The ground-state spin of spins 1 and 3/2 on a gyroelongated triangular bipyramid

Sites 1…6 have spin s = 1; sites 7, 8 have spin s = 3/2. H = Σ J Sᵢ·Sⱼ over 18 bonds:
J = 3 on 1–7, 2–7, 3–7, 4–8, 5–8, 6–8
J = 2 on 1–2, 1–3, 1–4, 1–5, 2–3, 2–5, 2–6, 3–4, 3–6, 4–5, 4–6, 5–6
Without diagonalizing, which total spin from 0 to 9 has the least energy E(S)? M is the total Sᶻ.

Bounds are rounded outwards (lower ones down, upper ones up). Differences and the percentage come from the printed bounds.

Lieb–Mattis fails on the loop 1–2–3–1, with its 3 antiferromagnetic bonds. A best collinear state turns 4, 5, 6, 7 down and frustrates 1–2, 1–3, 2–3, 4–5, 4–6, 5–6, for an energy −51 + 2×12 = −27 and |M| = 0.

S(A) sums the spins on the sites A, and a ⊗ b → c gives the sizes of two spins and of their sum. In a coupled state Sᵢ acts as gᵢS(A) (projection theorem), with g = 1 at first. Joining A to B adds the energy K times the product S(A)·S(B), where K = Σ J gᵢgⱼ over the bonds between them:
  Align S(1,2,3) to 3: g = 1/3, inner bonds 3×2×1 = 6.
  Align S(4,5,6) to 3: g = 1/3, inner bonds 3×2×1 = 6.
  S(1,2,3) with S₇, 3 ⊗ 3/2 → 3/2: product (3.75 − 12 − 3.75)/2 = −6, K = 3×3×(1/3) = 3, energy −18; g scales by (12 − 6)/3.75 = 8/5 and −3/5.
  S(1,2,3,7) with S₈, 3/2 ⊗ 3/2 → 3: product (12 − 3.75 − 3.75)/2 = 2.25, K = 0, energy 0; g scales by 1/2 and 1/2.
  S(1,2,3,7,8) with S(4,5,6), 3 ⊗ 3 → 0: product (0 − 12 − 12)/2 = −12, K = 6×2×(4/15)×(1/3) + 3×3×(1/3)×(1/2) = 77/30, energy −30.8.
So min E ≤ 2×6 − 18 − 30.8 = −36.8, with S = 0. A matrix-product state certifies E(0) ≤ −38.573. Any sector with a lower bound above that is out.

Split H − (27/4)M into solvable pieces and their symmetry images, whose minima add up to a lower bound. M′ is a piece's own M:
  (1/6) S₁·S(4,5) is least at 1 ⊗ 2 → 1: (1/6)×(−3) = −1/2; likewise S₂·S(5,6), S₃·S(4,6), S₄·S(1,3), S₅·S(1,2) and S₆·S(2,3)
  (1/3) S(1,2,5)² − (2/3)M′ is least at spin 0: (1/3)×0 − (2/3)×0 = 0; likewise S(1,3,4)², S(1,4,5)², S(2,3,6)², S(2,5,6)² and S(3,4,6)²
  (2/3) S(1,2,7)² − 2M′ is least at spin 1/2: (2/3)×(3/4) − 2×(1/2) = −1/2; likewise S(1,3,7)², S(2,3,7)², S(4,5,8)², S(4,6,8)² and S(5,6,8)²
  (1/6) S(1,2)·S(5,7) − (1/4)M′ is least at 2 ⊗ 5/2 → 1/2: (1/6)×(−7) − (1/4)×(1/2) = −31/24 [6 images]
Bonds in several pieces get their full J: 4/3 + 2/3 = 2 on 1–2; 2×2/3 + 4×1/6 = 2 on 1–4; 2×4/3 + 2×1/6 = 3 on 1–7 (and bonds equivalent by symmetry). The pieces' fields total 2×2 + 3×2/3 + 3×1/4 = 27/4 on 1…6; 3×2 + 3×1/4 = 27/4 on 7, 8. Subtract the squares' s(s+1) terms, 43. The sum is −6×1/2 − 6×1/2 − 6×31/24 − 43 = −227/4, so at M = S, E(S) ≥ −227/4 + (27/4)S. That reaches −38.573 at S ≈ 2.69, and excludes S ≥ 3.

A moment bound minimizes ⟨H⟩ requiring only ⟨O†O⟩ ≥ 0 for spin polynomials O of a given degree (at degree 3, scalars and vectors on connected sites), and that S² acts as S(S+1) in the moments used. Optimality adds two facts about a sector's lowest state: ⟨[H, Sᵢ·Sⱼ×Sₖ]⟩ = 0, and ⟨[O, [H, O]]⟩ ≥ 0 for O = Σ c Sᵢ·Sⱼ. Certified bounds on E(S) (costs are for S = 0), with a dash where one wasn't run:
S | multiplets | degree 1 (6 moments, <0.1 s) ≥ | degree 2 (59, <0.1 s) ≥ | + optimality (59, 0.2 s) ≥ | + degree 3 (338, 2 s) ≥ | trial ≤
0 | 120 | −49.296 | −38.973 | −38.860 | −38.589 | −38.573
1 | 316 | −47.393 | −37.003 | −36.873 | −36.588 | −36.537
2 | 405 | −43.586 | −33.008 | – | – | –
The spins not listed are already excluded.

Degree 1 removes none; degree 2 removes S = 1 and 2. E(0) is enclosed to 0.016 (0.041% of 38.573). So the ground state has S = 0, as the collinear state suggests. The lowest level of another spin lies between −36.588 + 38.573 = 1.985 and −36.537 + 38.589 = 2.052 higher.

Uncertified, symmetrized ⟨Sᵢ·Sⱼ⟩ at S = 0 in the last relaxation (trial state in brackets), for one bond of each symmetry class: 0.81 (0.81) on 1–2, −1.21 (−1.21) on 1–4, −1.87 (−1.88) on 1–7.